A lower bound worked in full for borylethylene (H₂BCHCH₂), (4e, 4o)

The model geometry is planar Cs, with these bond lengths in Å: C1–C2 1.35; B–C2 1.54; C1–H1 1.09; C1–H2 1.09; C2–H3 1.09; B–H4 1.21; B–H5 1.21. Angles: B–C2–C1 121°, H3–C2–C1 118°, H1–C1–C2 121°, H2–C1–C2 123°, H4–B–C2 119°, H5–B–C2 122°. Dihedrals: B–C2–C1–H1 0°, H4–B–C2–C1 0°. H is the Coulomb Hamiltonian of 4 electrons in the 4 natural orbitals of a ¹A′ CASSCF/cc-pVDZ solution, with 9 inner orbitals (9 a′) kept full.

Orbitals (Cs labels; main atomic weights):
1 (a′): σ(C1–C2); C2 2p 40%, C1 2p 37%
2 (a″): π(C1–C2); C2 2p 49%, C1 2p 45%
3 (a″): π*(C1–C2); C1 2p 54%, C2 2p 42%
4 (a′): σ*(C1–C2); C2 2p 29%, C1 2p 25%, C1 2s 23%

With E_pq = Σ_σ a†_pσ a_qσ, and leaving out the constant energy of the nuclei and inner orbitals, H = Σ h_pq E_pq + ½ Σ (pq|rs)(E_pq E_rs − δ_qr E_ps). The integrals below, rounded to whole millihartrees (mEh), define this finite model, whose lower bounds say nothing about the continuum. Those not related to them by permutation symmetry are zero.
h₁₁ = −2393, h₂₂ = −1753, h₃₃ = −1532, h₄₄ = −1253, h₁₄ = 4, h₂₃ = 16
(11|11) = 721, (22|22) = 433, (33|33) = 495, (44|44) = 701, (11|22) = 491, (11|33) = 506, (11|44) = 685, (22|33) = 450, (22|44) = 496, (33|44) = 532
(12|12) = 48, (13|13) = 18, (14|14) = 153, (23|23) = 134, (24|24) = 30, (34|34) = 46
(11|14) = −9, (11|23) = −14, (12|13) = −7, (12|34) = 42, (13|24) = 22, (13|34) = −8, (14|22) = 3, (14|23) = 110, (14|33) = −15, (14|44) = −4, (22|23) = 1, (23|33) = −19, (23|44) = −10, (24|34) = −2

Enclose its lowest singlet energy E by a trial state and a certificate short enough to check.

Energy bounds are rounded outwards (lower ones down, upper ones up), and floors on eigenvalues and the certificate's constant are rounded down. Gaps come from the printed energies.

The determinant Φ with occupations |2200⟩ has E₀ = 2h₁₁ + 2h₂₂ + (11|11) + (22|22) + 4(11|22) − 2(12|12) = −5270. These orthogonal functions have its spin:
E₃₂²Φ/2, with coupling to Φ (23|23) = 134, lies −2h₂₂ + 2h₃₃ − (22|22) + (33|33) − 4(11|22) + 4(11|33) + 2(12|12) − 2(13|13) = 624 above it
E₃₂E₄₁Φ, with squared norm 4 and coupling to Φ −2(13|24) + 4(14|23) = 396
E₄₁²Φ/2, with coupling to Φ (14|14) = 153
E₃₁²E₄₂²Φ/4, with coupling to Φ 0
On Φ and these, H − E₀ has the lower triangle [0; 134, 624; 396, 356, 6860; 153, 0, 356, 2316; 0, 153, 396, 134, 2932]. The coefficients 1, −0.18, −0.05, −0.06, 0.02 give E ≤ −5270 − 52.9932/1.0464 ≤ −5320.64. Full CI, which is numerically exact, gives E ≤ −5323.366, so the correlation energy E₀ − E is 53.366 mEh.

On 4 electrons, H is a sum over pairs of K = (h + h′)/3 + v, where h and h′ act on the pair's two electrons and v is their repulsion. A singlet has on average 3 singlet and 3 triplet pairs. Each costs at least K's lowest eigenvalue for its spin (the D condition). The normalized pair 11 has 2×(−2393)/3 + 721 = −874.3, and 12 has (−2393 − 1753)/3 + 491 ± 48. Here are K's blocks, as rounded lower triangles, each with a floor on its eigenvalues that was proved by exact elimination.
Singlet 11, 14, 22, 23, 33, 44: [−874.3; −10.8, −377.3; 48.0, 0, −735.7; −9.9, 64.0, 9.0, −511.0; 18.0, −11.3, 134.0, −19.3, −526.3; 153.0, −3.8, 30.0, −2.8, 46.0, −134.3] ≥ −916.5
Singlet 12, 13, 24, 34: [−843.0; −15.7, −784.3; 4.3, 152.0, −476.0; 132.0, −21.7, −6.7, −350.3] ≥ −880.2
Triplet 12, 13, 24, 34: [−939.0; −1.7, −820.3; −4.3, −68.0, −536.0; −88.0, 5.7, −2.7, −442.3] ≥ −954.3
Triplet 14, 23: [−683.3; 20.0, −779.0] ≥ −783.1
So E ≥ −3×916.5 − 3×954.3 = −5612.4, a gap of 542% of the correlation energy.

Holes give the Q condition. The full shell has the Fock elements F₁₁ = −2393 + 721 + 2×491 − 48 + 2×506 − 18 + 2×685 − 153 = 1473, F₂₂ = −1753 + 433 + 2×491 − 48 + 2×450 − 134 + 2×496 − 30 = 1342, F₃₃ = −1532 + 495 + 2×506 − 18 + 2×450 − 134 + 2×532 − 46 = 1741, F₄₄ = −1253 + 701 + 2×685 − 153 + 2×496 − 30 + 2×532 − 46 = 2645, F₁₄ = −25 and F₂₃ = −41, and the energy tr(h + F) = 270. Its 4 holes have −F for h and the same repulsion, and form 3 singlet and 3 triplet pairs.
Singlet 11, 14, 22, 23, 33, 44: [−261.0; −0.9, −534.7; 48.0, 0, −461.7; −9.9, 64.0, 20.7, −443.7; 18.0, −11.3, 134.0, −7.5, −665.7; 153.0, 6.1, 30.0, −2.8, 46.0, −1062.3] ≥ −1094.9
Singlet 12, 13, 24, 34: [−399.3; −7.3, −547.3; 11.3, 152.0, −803.0; 132.0, −14.7, 1.7, −884.0] ≥ −918.4
Triplet 12, 13, 24, 34: [−495.3; 6.7, −583.3; −11.3, −68.0, −863.0; −88.0, −1.3, 5.7, −976.0] ≥ −991.8
Triplet 14, 23: [−840.7; 20.0, −711.7] ≥ −843.8
So E ≥ 270 − 3×1094.9 − 3×991.8 = −5990.1, a gap of 1249%.

Subtracting squares first does better. Let γ_pq = ⟨E_pq⟩ and Γ_pq,rs = Σ_στ ⟨a†_pσ a†_qτ a_sτ a_rσ⟩ = Γ_qp,sr = Γ_rs,pq in a real state, so that ⟨H⟩ = Σ h_pq γ_pq + ½ Σ (pr|qs) Γ_pq,rs. ‖B‖² is ⟨B†B⟩ summed over any spin components, P†_pq = a†_p↑a†_q↓ + a†_q↑a†_p↓ (one term if p = q), and T†_pq creates a normalized triplet pair.
s₁ = ‖T†₁₄‖² = 3 − 1.5γ₁₁ − 1.5γ₄₄ + 0.5Γ₁₄,₁₄ − 0.5Γ₁₄,₄₁
s₂ = ‖E₁₄ + 0.47E₂₃ + 0.18E₃₂ + 0.12E₄₁‖² = 0.0144γ₁₁ + 0.0324γ₂₂ + 0.2209γ₃₃ + γ₄₄ + 1.0144Γ₁₄,₄₁ + 0.2533Γ₂₃,₃₂ + 0.24Γ₁₁,₄₄ + 0.4728Γ₁₂,₄₃ + 0.9832Γ₁₃,₄₂ + 0.1692Γ₂₂,₃₃
s₃ = ‖E₁₂ + 0.36E₄₃ − 0.04E₁₃‖² = γ₂₂ + 0.1312γ₃₃ − 0.08γ₂₃ + Γ₁₂,₂₁ + 0.0016Γ₁₃,₃₁ + 0.1296Γ₃₄,₄₃ − 0.08Γ₁₂,₃₁ + 0.72Γ₁₃,₂₄ − 0.0288Γ₁₃,₃₄
s₄ = ‖P†₁₁ + 0.19P†₂₂ + 0.09P†₄₄ + 0.05P†₃₃‖² = 1.0467 − γ₁₁ − 0.0361γ₂₂ − 0.0025γ₃₃ − 0.0081γ₄₄ + 0.5Γ₁₁,₁₁ + 0.01805Γ₂₂,₂₂ + 0.00125Γ₃₃,₃₃ + 0.00405Γ₄₄,₄₄ + 0.19Γ₁₁,₂₂ + 0.05Γ₁₁,₃₃ + 0.09Γ₁₁,₄₄ + 0.0095Γ₂₂,₃₃ + 0.0171Γ₂₂,₄₄ + 0.0045Γ₃₃,₄₄
s₅ = ‖E₂₃ − 0.5E₁₄ + 0.14E₃₂ + 0.04E₄₁‖² = 0.0016γ₁₁ + 0.0196γ₂₂ + γ₃₃ + 0.25γ₄₄ + 0.2516Γ₁₄,₄₁ + 1.0196Γ₂₃,₃₂ − 0.04Γ₁₁,₄₄ − 0.06Γ₁₂,₄₃ − 0.9888Γ₁₃,₄₂ + 0.28Γ₂₂,₃₃
s₆ = ‖E₁₃ + 0.43E₂₄ − 0.06E₂₁ + 0.05E₄₂‖² = 0.0036γ₁₁ + 0.0025γ₂₂ + γ₃₃ + 0.1849γ₄₄ − 0.0516γ₁₄ + 0.0036Γ₁₂,₂₁ + Γ₁₃,₃₁ + 0.1874Γ₂₄,₄₂ − 0.12Γ₁₁,₂₃ − 0.0516Γ₁₂,₂₄ + 0.1Γ₁₂,₃₄ − 0.006Γ₁₄,₂₂ + 0.86Γ₁₄,₃₂ + 0.043Γ₂₂,₄₄
s₇ = ‖P†₂₂ + 0.24P†₂₃ + 0.18P†₃₃‖² = 1.1476 − 1.0576γ₂₂ − 0.09γ₃₃ − 0.5664γ₂₃ + 0.5Γ₂₂,₂₂ + 0.0576Γ₂₃,₂₃ + 0.0576Γ₂₃,₃₂ + 0.0162Γ₃₃,₃₃ + 0.48Γ₂₂,₂₃ + 0.18Γ₂₂,₃₃ + 0.0864Γ₂₃,₃₃
s₈ = ‖E₁₄ − 0.55E₂₃ − 0.12E₁₁ + 0.11E₂₂‖² = 0.0144γ₁₁ + 0.0121γ₂₂ + 0.3025γ₃₃ + γ₄₄ − 0.24γ₁₄ − 0.121γ₂₃ + 0.0144Γ₁₁,₁₁ − 0.0264Γ₁₂,₁₂ + Γ₁₄,₄₁ + 0.0121Γ₂₂,₂₂ + 0.3025Γ₂₃,₃₂ − 0.24Γ₁₁,₁₄ + 0.132Γ₁₂,₁₃ + 0.22Γ₁₂,₄₂ − 1.1Γ₁₃,₄₂ − 0.121Γ₂₂,₂₃

In ⟨H⟩ − 103s₁ − 403.1s₂ − 126.1s₃ − 243s₄ − 92s₅ − 98s₆ − 73.9s₇ − 37s₈, these coefficients change:
constant: −3×103 − 1.0467×243 − 1.1476×73.9 ≥ −648.16
γ₁₁: −2393 + 1.5×103 − 0.0144×403.1 + 243 − 0.0016×92 − 0.0036×98 − 0.0144×37 ≈ −2002.34
γ₂₂: −1753 − 0.0324×403.1 − 126.1 + 0.0361×243 − 0.0196×92 − 0.0025×98 + 1.0576×73.9 − 0.0121×37 ≈ −1807.73
γ₃₃: −1532 − 0.2209×403.1 − 0.1312×126.1 + 0.0025×243 − 92 − 98 + 0.09×73.9 − 0.3025×37 ≈ −1831.52
γ₄₄: −1253 + 1.5×103 − 403.1 + 0.0081×243 − 0.25×92 − 0.1849×98 − 37 ≈ −1577.75
γ₁₄: 8 + 0.0516×98 + 0.24×37 ≈ 21.94
γ₂₃: 32 + 0.08×126.1 + 0.5664×73.9 + 0.121×37 ≈ 88.42
Γ₁₁,₁₁: 360.5 − 0.5×243 − 0.0144×37 ≈ 238.47
Γ₁₂,₁₂: 491 + 0.0264×37 ≈ 491.98
Γ₁₂,₂₁: 48 − 126.1 − 0.0036×98 ≈ −78.45
Γ₁₃,₃₁: 18 − 0.0016×126.1 − 98 ≈ −80.2
Γ₁₄,₁₄: 685 − 0.5×103 = 633.5
Γ₁₄,₄₁: 153 + 0.5×103 − 1.0144×403.1 − 0.2516×92 − 37 ≈ −264.55
Γ₂₂,₂₂: 216.5 − 0.01805×243 − 0.5×73.9 − 0.0121×37 ≈ 174.72
Γ₂₃,₂₃: 450 − 0.0576×73.9 ≈ 445.74
Γ₂₃,₃₂: 134 − 0.2533×403.1 − 1.0196×92 − 0.0576×73.9 − 0.3025×37 ≈ −77.36
Γ₂₄,₄₂: 30 − 0.1874×98 ≈ 11.63
Γ₃₃,₃₃: 247.5 − 0.00125×243 − 0.0162×73.9 ≈ 246
Γ₃₄,₄₃: 46 − 0.1296×126.1 ≈ 29.66
Γ₄₄,₄₄: 350.5 − 0.00405×243 ≈ 349.52
Γ₁₁,₁₄: −18 + 0.24×37 = −9.12
Γ₁₁,₂₂: 48 − 0.19×243 = 1.83
Γ₁₁,₂₃: −14 + 0.12×98 = −2.24
Γ₁₁,₃₃: 18 − 0.05×243 = 5.85
Γ₁₁,₄₄: 153 − 0.24×403.1 − 0.09×243 + 0.04×92 ≈ 38.07
Γ₁₂,₁₃: −28 − 0.132×37 ≈ −32.88
Γ₁₂,₂₄: 0.0516×98 ≈ 5.06
Γ₁₂,₃₁: −14 + 0.08×126.1 ≈ −3.91
Γ₁₂,₃₄: 44 − 0.1×98 = 34.2
Γ₁₂,₄₂: 6 − 0.22×37 = −2.14
Γ₁₂,₄₃: 220 − 0.4728×403.1 + 0.06×92 ≈ 34.93
Γ₁₃,₂₄: 84 − 0.72×126.1 ≈ −6.79
Γ₁₃,₃₄: −16 + 0.0288×126.1 ≈ −12.37
Γ₁₃,₄₂: 220 − 0.9832×403.1 + 0.9888×92 + 1.1×37 ≈ −44.66
Γ₁₄,₂₂: 0.006×98 ≈ 0.59
Γ₁₄,₃₂: 44 − 0.86×98 = −40.28
Γ₂₂,₂₃: 2 − 0.48×73.9 + 0.121×37 ≈ −29
Γ₂₂,₃₃: 134 − 0.1692×403.1 − 0.0095×243 − 0.28×92 − 0.18×73.9 ≈ 24.42
Γ₂₂,₄₄: 30 − 0.0171×243 − 0.043×98 ≈ 21.63
Γ₂₃,₃₃: −38 − 0.0864×73.9 ≈ −44.38
Γ₃₃,₄₄: 46 − 0.0045×243 ≈ 44.91
Sharing each, unrounded, among its equal moments gives new integrals, and a new K.
Singlet 11, 14, 22, 23, 33, 44: [−857.96; −1.28, −824.41; 1.83, 0.42, −855.72; −1.58, 21.86, 0.34, −844.70; 5.85, −11.31, 24.42, −10.54, −729.02; 38.07, −0.49, 21.63, −2.83, 44.91, −352.80] ≥ −861.00
Singlet 12, 13, 24, 34: [−856.50; −3.66, −852.16; 5.11, −25.73, −620.86; 34.57, −17.53, 2.74, −574.77] ≥ −860.99
Triplet 12, 13, 24, 34: [−699.59; 0.25, −691.75; −0.06, 18.93, −644.13; −0.37, 5.16, 6.74, −634.08] ≥ −699.66
Triplet 14, 23: [−295.31; 62.14, −689.98] ≥ −699.54
So E ≥ −648.16 − 3×861.00 − 3×699.66 = −5330.14, a gap of 13%, and with the short trial state −5330.14 ≤ E ≤ −5320.64.

What each square buys, with the weights optimized afresh each time:
square | E ≥ with those up to it | E ≥ with all but it
s₁ | −5528 | −5393.8
s₂ | −5441.3 | −5455.1
s₃ | −5428.8 | −5437.6
s₄ | −5354.6 | −5421.1
s₅ | −5346.5 | −5353.2
s₆ | −5343.0 | −5345.3
s₇ | −5333.4 | −5343.0
s₈ | −5330.1 | −5333.4

A semidefinite program over all squares of aa, a†a† and a†a (DQG) certifies −5324.635 (a gap of 2.4%, in 0.02 s). Adding T1 and T2′, the sums of two squares of cubic operators whose three-electron terms cancel, gives −5323.375 (a gap of 0.017%, in 0.04 s).